A local energy with a node for a Coulomb-plus-quadratic potential in three dimensions

(a) A particle in three dimensions has H = −∇² + V with V = r²/4 − 6/r (ħ²/2m = 1). E₀ < E₁ < … are its levels among radial states. Bound the excited level E₁.
(b) E₀ < E₁ < … are its levels with angular momentum ℓ = 1. The rest is as in (a).

Bounds are rounded outwards (lower ones down, upper ones up). Gaps and percentages come from the rounded numbers as printed.

(a) Here ∇²ψ = ψ″ + 2ψ′/r, with weight r².

Let ξ = P exp(−∫W dr) have one node. States that vanish at ξ's node form a subspace of codimension one, on which Barta's argument works on each side, so E₁ ≥ inf U with U = Hξ/ξ = V + div W − W² + (2WP′ − ∇²P)/P and div W = W′ + 2W/r. W is chosen to cancel the pole, and primes mean d/dr.

Take P = r − 3/5 and W = 5/3. Then
  2WP′ − ∇²P = 10/3 − 2/r = (10/(3r))(r − 3/5)
  V + div W − W² = r²/4 − 25/9 − 8/(3r)
  U = r²/4 − 25/9 + 2/(3r)
  r(U + 17/9) = r³/4 − 8r/9 + 2/3 = (r − 1)²(r/4 + 47/144) + (25/144)(r − 7/5)² ≥ 0
so E₁ ≥ −17/9 > −1.89.

Upper bound. The eigenvalues of H on any two-dimensional subspace, its Ritz values, lie above E₀ and E₁ in turn. Take φ = e^(−7r/4) and the orthogonal χ = (r − 6/7)φ. Matrix elements are taken as (g, Hh) = ∫(g′h′ + Vgh). Averaging over the normalized φ², ⟨rⁿ⁺¹⟩/⟨rⁿ⟩ = 2(n + 3)/7, so ⟨1/r⟩ = 7/4, ⟨r⟩ = 6/7, ⟨r²⟩ = 48/49, ⟨r³⟩ = 480/343 and ⟨r⁴⟩ = 5760/2401. Then
  (φ, Hφ) = ⟨r²/4 + 49/16 − 6/r⟩ = 12/49 + 49/16 − 21/2 = −5639/784
  (φ, Hχ) = ⟨r³/4 − 3r²/14 + 49r/16 − 83/8 + 36/(7r)⟩ = 120/343 − 72/343 + 21/8 − 83/8 + 9 = 1907/1372
  (χ, Hχ) = ⟨r⁴/4 − 3r³/7 + 2545r²/784 − 59r/4 + 463/28 − 216/(49r)⟩ = 1440/2401 − 1440/2401 + 7635/2401 − 177/14 + 463/28 − 54/7 = −6161/9604
  ‖χ‖² = ⟨r² − 12r/7 + 36/49⟩ = 48/49 − 72/49 + 36/49 = 12/49
The Ritz values solve (E + 5639/784)(E + 6161/2352) = 3636649/460992, so E₀ ≤ −11539/2352 − √((2689/1176)² + 3636649/460992) < −8.52 and E₁ ≤ −11539/2352 + √((2689/1176)² + 3636649/460992) < −1.28.

So −1.89 ≤ E₁ ≤ −1.28, a gap of 8.1% of the spacing E₁ − E₀ (7.57). Numerically (uncertified) E₁ ≈ −1.352. On the same scale the lower bound misses it by 7.1%, and the upper by 0.95%.

(b) Writing ψ = rYf(r), with Y a spherical harmonic, makes f a radial function in 5 dimensions, with ∇²f = f″ + 4f′/r and weight r⁴.

States that vanish at ξ's node form a subspace of codimension one, on which Barta's argument works on each side, so E₁ ≥ inf U with U = Hξ/ξ = V + div W − W² + (2WP′ − ∇²P)/P and div W = W′ + 4W/r.

Take P = r − 3/2 and W = 4/3. Then
  2WP′ − ∇²P = 8/3 − 4/r = (8/(3r))(r − 3/2)
  V + div W − W² = r²/4 − 16/9 − 2/(3r)
  U = r²/4 − 16/9 + 2/r
  r(U − 1/12) = r³/4 − 67r/36 + 2 = (r − 5/3)²(r/4 + 11/18) + (2/9)(r − 7/6)² ≥ 0
so E₁ ≥ 1/12 > 0.08.

Upper bound. Take φ = √r·e^(−2r) and the orthogonal χ = (r − 3/2)φ. Averaging over the normalized φ², ⟨rⁿ⁺¹⟩/⟨rⁿ⟩ = (n + 6)/4, so ⟨1/r²⟩ = 4/5, ⟨1/r⟩ = 4/5, ⟨r⟩ = 3/2, ⟨r²⟩ = 21/8, ⟨r³⟩ = 21/4 and ⟨r⁴⟩ = 189/16. Then
  (φ, Hφ) = ⟨r²/4 + 4 − 8/r + 1/(4r²)⟩ = 21/32 + 4 − 32/5 + 1/5 = −247/160
  (φ, Hχ) = ⟨r³/4 − 3r²/8 + 4r − 16 + 51/(4r) − 3/(8r²)⟩ = 21/16 − 63/64 + 6 − 16 + 51/5 − 3/10 = 73/320
  (χ, Hχ) = ⟨r⁴/4 − 3r³/4 + 73r²/16 − 24r + 165/4 − 81/(4r) + 9/(16r²)⟩ = 189/64 − 63/16 + 1533/128 − 36 + 165/4 − 81/5 + 9/20 = 63/128
  ‖χ‖² = ⟨r² − 3r + 9/4⟩ = 21/8 − 9/2 + 9/4 = 3/8
The Ritz values solve (E + 247/160)(E − 21/16) = 5329/38400, so E₀ ≤ −37/320 − √((457/320)² + 5329/38400) < −1.59 and E₁ ≤ −37/320 + √((457/320)² + 5329/38400) < 1.37.

So 0.08 ≤ E₁ ≤ 1.37, a gap of 45% of the spacing E₁ − E₀ (2.84). Numerically (uncertified) E₁ ≈ 1.225. On the same scale the lower bound misses it by 40%, and the upper by 5.1%.